The magnetization curve of a spin-½ Heisenberg strip with three sites, two triangles and four squares per cell

Each cell n ∈ ℤ has spins aₙ, bₙ and cₙ of length ½ (ħ = 1), and

H = H₀ − h Sᶻ_total, with H₀ = Σₙ [aₙ·bₙ + aₙ·cₙ + aₙ·bₙ₊₁ + bₙ·aₙ₊₁ + bₙ·cₙ₊₁ + cₙ·bₙ₊₁ + cₙ·cₙ₊₁].

Bound M, the ground state's Sᶻ per cell, for h ≥ 0.

Bounds on energies, M and h are rounded outwards (lower ones down, upper ones up). Widths come from the printed bounds.

Let e(h) be the ground-state energy per cell. At h = 2.8, the translates of

K = 0.5 a₁·b₁ + 0.5 a₂·b₂ + 0.5 a₁·c₁ + 0.5 a₂·c₂ + a₁·b₂ + b₁·a₂ + b₁·c₂ + c₁·b₂ + c₁·c₂ − 1.4 aᶻ₁ − 1.4 aᶻ₂ − 1.4 bᶻ₁ − 1.4 bᶻ₂ − 1.4 cᶻ₁ − 1.4 cᶻ₂

add up to H. The lowest sectors of K begin at −2.435 for total Sᶻ = 0 (20 states), −3.2321 for 1 (15), −3.116 for 2 (6) and −2.45 for 3 (1). So e(2.8) ≥ −3.233.

Below, L ≤ e comes in the same way from clusters of up to ten spins, with the best added operator that cancels between translates. These are separate certificates, which are not printed, and L(2.8) = −2.955 improves on the bound from K. A matrix-product state with ⟨H₀⟩ ≤ ε and magnetization m (both rounded safely) gives e ≤ U = ε − hm, rounded up. Reversing all spins shows that M ≥ 0 for h > 0. A ground state at h is a trial state at h′, so (h′ − h)M ≤ U(h) − L(h′), and the best h′ on each side gives the last column. A cluster certificate proves M = 1.5 for h > 4.132.

h | ε | m | U | L | proved M
0 | −1.7707 | 0 | −1.7707 | −1.854 | within ±0.23
0.4 | −1.7455 | 0.1255 | −1.7957 | −1.87 | 0 to 0.32
0.8 | −1.6862 | 0.2258 | −1.8668 | −1.95 | 0.01 to 0.41
1.2 | −1.5939 | 0.3179 | −1.9753 | −2.05 | 0.13 to 0.52
1.6 | −1.4278 | 0.4351 | −2.1239 | −2.188 | 0.21 to 0.65
2 | −1.2128 | 0.5545 | −2.3218 | −2.388 | 0.33 to 0.80
2.4 | −0.8776 | 0.708 | −2.5768 | −2.642 | 0.48 to 0.95
2.8 | −0.4484 | 0.8733 | −2.8936 | −2.955 | 0.63 to 1.11
3.2 | 0.1712 | 1.0792 | −3.2822 | −3.336 | 0.81 to 1.26
3.6 | 0.6616 | 1.2241 | −3.7451 | −3.793 | 1.02 to 1.36
4 | 1.212 | 1.3683 | −4.2612 | −4.286 | 1.17 to 1.48
4.4 | 1.75 | 1.5 | −4.85 | −4.85 | 1.5

The trial magnetization rises at every step of this grid until it saturates.

At h = 2, the rows 1.2 and 2.8 give (−2.05 + 2.3218)/0.8 ≤ M ≤ (−2.3218 + 2.955)/0.8. That interval depends on the cluster (a run of sites in the order a₁, b₁, c₁, a₂, …) as follows.

best of up to three clusters of each length, by the sum of both L | L(1.2) | L(2.8) | M(2) | width, as a part of saturation | time
a₁…c₂ | −2.435 | −3.233 | 0 to 1.14 | 76% | 0.2 s
b₁…b₃ | −2.276 | −3.08 | 0.05 to 0.95 | 60% | 0.3 s
b₁…c₃ | −2.119 | −3.007 | 0.25 to 0.86 | 41% | 0.4 s
b₁…a₄ | −2.082 | −2.99 | 0.29 to 0.84 | 37% | 1 s
first table (up to 10 spins) | −2.05 | −2.955 | 0.33 to 0.80 | 31% | 13 s

The rounded table can't prove an exactly flat plateau, but it limits how wide one can be. A state of magnetization M has ⟨H₀⟩ ≥ L + hM for every row of the first table. To be a ground state it must lie at or below every trial energy, which is possible only between the fields listed here for chosen values of M.

M | ⟨H₀⟩ ≥ | lowest h | highest h
0 | −1.854 | 0 | (−1.6862 + 1.854)/0.2258 ≤ 0.75
1/2 | −1.388 | (−1.388 + 1.5939)/(0.5 − 0.3179) ≥ 1.13 | (−0.8776 + 1.388)/(0.708 − 0.5) ≤ 2.46
1 | −0.136 | (−0.136 + 0.8776)/(1 − 0.708) ≥ 2.53 | (0.6616 + 0.136)/(1.2241 − 1) ≤ 3.56